Second-order bounds on the C3–C4 spin correlation in p-xylylene

p-Xylylene, C₈H₈, is the planar ring C(CH₂)–CH–CH–C(CH₂)–CH–CH, numbered 1 to 6 in that order, with C7 on C1 and C8 on C4. The ring atoms lie on a circle in the yz plane, with z pointing from its centre to C1 and numbers increasing from +z towards +y, and outside bonds are radial (120° angles within substituents). Its bonds, and their symmetric copies, are C1–C2 = 1.46, C2–C3 = 1.36, C1–C7 = 1.36 and C–H = 1.09 Å. Ĥ is the Coulomb Hamiltonian of 8 π electrons (48 more are frozen) in 8 orbitals: π₁² π₂² π₃² π₄² of Hartree–Fock (RHF) in cc-pVDZ, and the 4 virtual π combinations closest to the STO-3G space. Its rounded integrals define a finite-basis problem, not the continuum one. Energies are in Eh, with totals counted from E(RHF) = −307.572 Eh. The Fock levels are π₁ −0.508 (17% each on C1 and C4), π₂ −0.406 (25% each on C1 and C4), π₃ −0.363, π₄ −0.267 (27% each on C7 and C8), π₅ 0.145 (25% each on C7 and C8), π₆ 0.267, π₇ 0.329 (27% each on C1 and C4) and π₈ 0.476 (18% each on C1 and C4). Percentages are uncertified weights of orbitals on atoms and, below, of vectors in excitations i → a of the RHF determinant (only the largest are listed).

ψ is the lowest of 480 ¹Ag states (in D₂h), and A is the C3–C4 spin correlation, the scalar product of the π spins on the two atoms, averaged over its D₂h images. Operators are projected on these states. Atomic orbitals are the valence STO-3G functions, projected on the active orbitals and Löwdin-orthogonalized. Enclose ⟨A⟩ in ψ with a width quadratic in the error of the trial states φ: configuration interaction truncated by excitation rank. A sharp floor under the second level may be used. Bounds are rounded outwards. Widths are taken from the printed bounds; other table entries, intermediate steps and diagnostics use unrounded values.

As exceptions, shares of the width and ratios quoted in the text come from the printed numbers. The bound s on the sine of φ's angle to ψ is rounded up.

On the ¹Ag states, verified factorizations give A₋ = −0.5 ≤ A ≤ A₊ = 0.25. The second ¹Ag level (30% π₄² → π₅²), rounded down, is β = 0.153. A verified Cholesky factorization of Ĥ − β plus a rank-one term proves that only ψ lies below it (this step needs the whole matrix, and is not timed below). Let E and a be the means in φ, r = (Ĥ − E)φ, σ = ‖r‖ and f = (A − a)φ. By Temple and Eckart, the sine of φ's angle to ψ is at most s = σ/√(σ² + (β − E)²).

For x ⊥ φ, subtracting [Ĥ, |x⟩⟨φ| − |φ⟩⟨x|] from A leaves ⟨A⟩ unchanged since ψ is an eigenstate (the hypervirial theorem). In φ, the mean becomes a′ = a − 2⟨r, x⟩ and the spread ρ = ‖f − Kx‖, where K is Ĥ − E projected off φ. Splitting ψ along and across φ then puts ⟨A⟩ between a′ ∓ 2sρ + s²(A∓ − a′ ∓ 2σ‖x‖), and solving Kx ≈ f removes the term linear in s.

CISDTQ5 has E = −0.1016 and σ = 0.02337, so s = 0.02337/√(0.02337² + 0.2546²) ≈ 0.0915. It has a = −0.06571, ‖f‖ = 0.1674 and ⟨r, f⟩ = 9.59×10⁻⁵. On f, K has mean 0.54623 and root mean square 0.62973, so the best multiple is x = (0.54623/0.62973²) f = 1.38 f, with ρ = 0.1674×√(1 − (0.54623/0.62973)²) ≈ 0.0833. With x minimizing ρ among m vectors f, Kf, …:
m | ms | ρ | ‖x‖ | a′ | 2sρ | lower | upper
0 | – | 0.167 | 0 | −0.06571 | 0.0306 | −0.100 | −0.032
1 | 2 | 0.0833 | 0.231 | −0.06598 | 0.0152 | −0.085 | −0.048
2 | 7 | 0.0437 | 0.359 | −0.06593 | 0.00799 | −0.078 | −0.055
4 | 12 | 0.0164 | 0.435 | −0.06594 | 0.00300 | −0.073 | −0.060
8 | 18 | 0.00154 | 0.457 | −0.06597 | 0.000281 | −0.0701 | −0.0628
16 | 25 | 7.99×10⁻⁶ | 0.457 | −0.06596 | 1.46×10⁻⁶ | −0.0698 | −0.0631

At m = 8 the bounds are −0.06597 − 0.000281 − 0.00836×(0.4340 + 0.021) and −0.06597 + 0.000281 + 0.00836×(0.3160 + 0.021). The two terms in ρ are then 7.7% of the width, against 90% at m = 0. The last x is 16% π₄² → π₅², 13% π₂ → π₅ and 13% π₂ π₃ → π₆ π₇, and its largest contributions to a′ − a are −8.0×10⁻⁵ (π₁ π₂ π₃² π₄² → π₅² π₆² π₇ π₈), −5.8×10⁻⁵ (π₂² π₃² π₄² → π₅² π₆² π₇²) and −4.8×10⁻⁵ (π₁ π₂² π₃ π₄² → π₅² π₆ π₇² π₈).

Diagonalization gives −0.06597, from which these errors are counted. Each row uses the first m within 15% of its best width, and the last column divides its width by 0.0274, the distance from RHF's −0.0386 to the uncertified true −0.0660 (A₋ or A₊ marks a bound no better than that):
φ | dimension | σ | s | error of a | of the last a′ | width at m = 0 | m used | lower | upper | relative width
RHF | 1 | 0.270 | 0.870 | 0.027 | −0.0025 | 0.75 | 0 | A₋ | A₊ | 27
CISD | 49 | 0.109 | 0.405 | 0.0052 | 0.00047 | 0.39 | 8 | −0.16 | 0.01 | 6.2
CISDT | 153 | 0.106 | 0.394 | 0.0059 | 0.00050 | 0.38 | 8 | −0.15 | 0.00 | 5.5
CISDTQ | 327 | 0.0255 | 0.0999 | 0.00015 | 2.8×10⁻⁶ | 0.075 | 8 | −0.0709 | −0.0622 | 0.32
CISDTQ5 | 431 | 0.0234 | 0.0915 | 0.00026 | 5.1×10⁻⁶ | 0.068 | 8 | −0.0701 | −0.0628 | 0.27
CISDTQ56 | 475 | 0.00297 | 0.0117 | −8.8×10⁻⁷ | −8.0×10⁻⁸ | 0.0080 | 16 | −0.06603 | −0.06592 | 0.0040

For RHF the commutator gains less than 15%. From CISD to CISDTQ56, s falls 35-fold, the plain width 49-fold and the corrected one 1500-fold. The RHF value, −0.038643, is first excluded by CISDTQ, and CISDTQ56 proves that correlation in this space lowers ⟨A⟩ by 0.02727 to 0.02739. ⟨A⟩ is negative, as CISDTQ is the first to prove.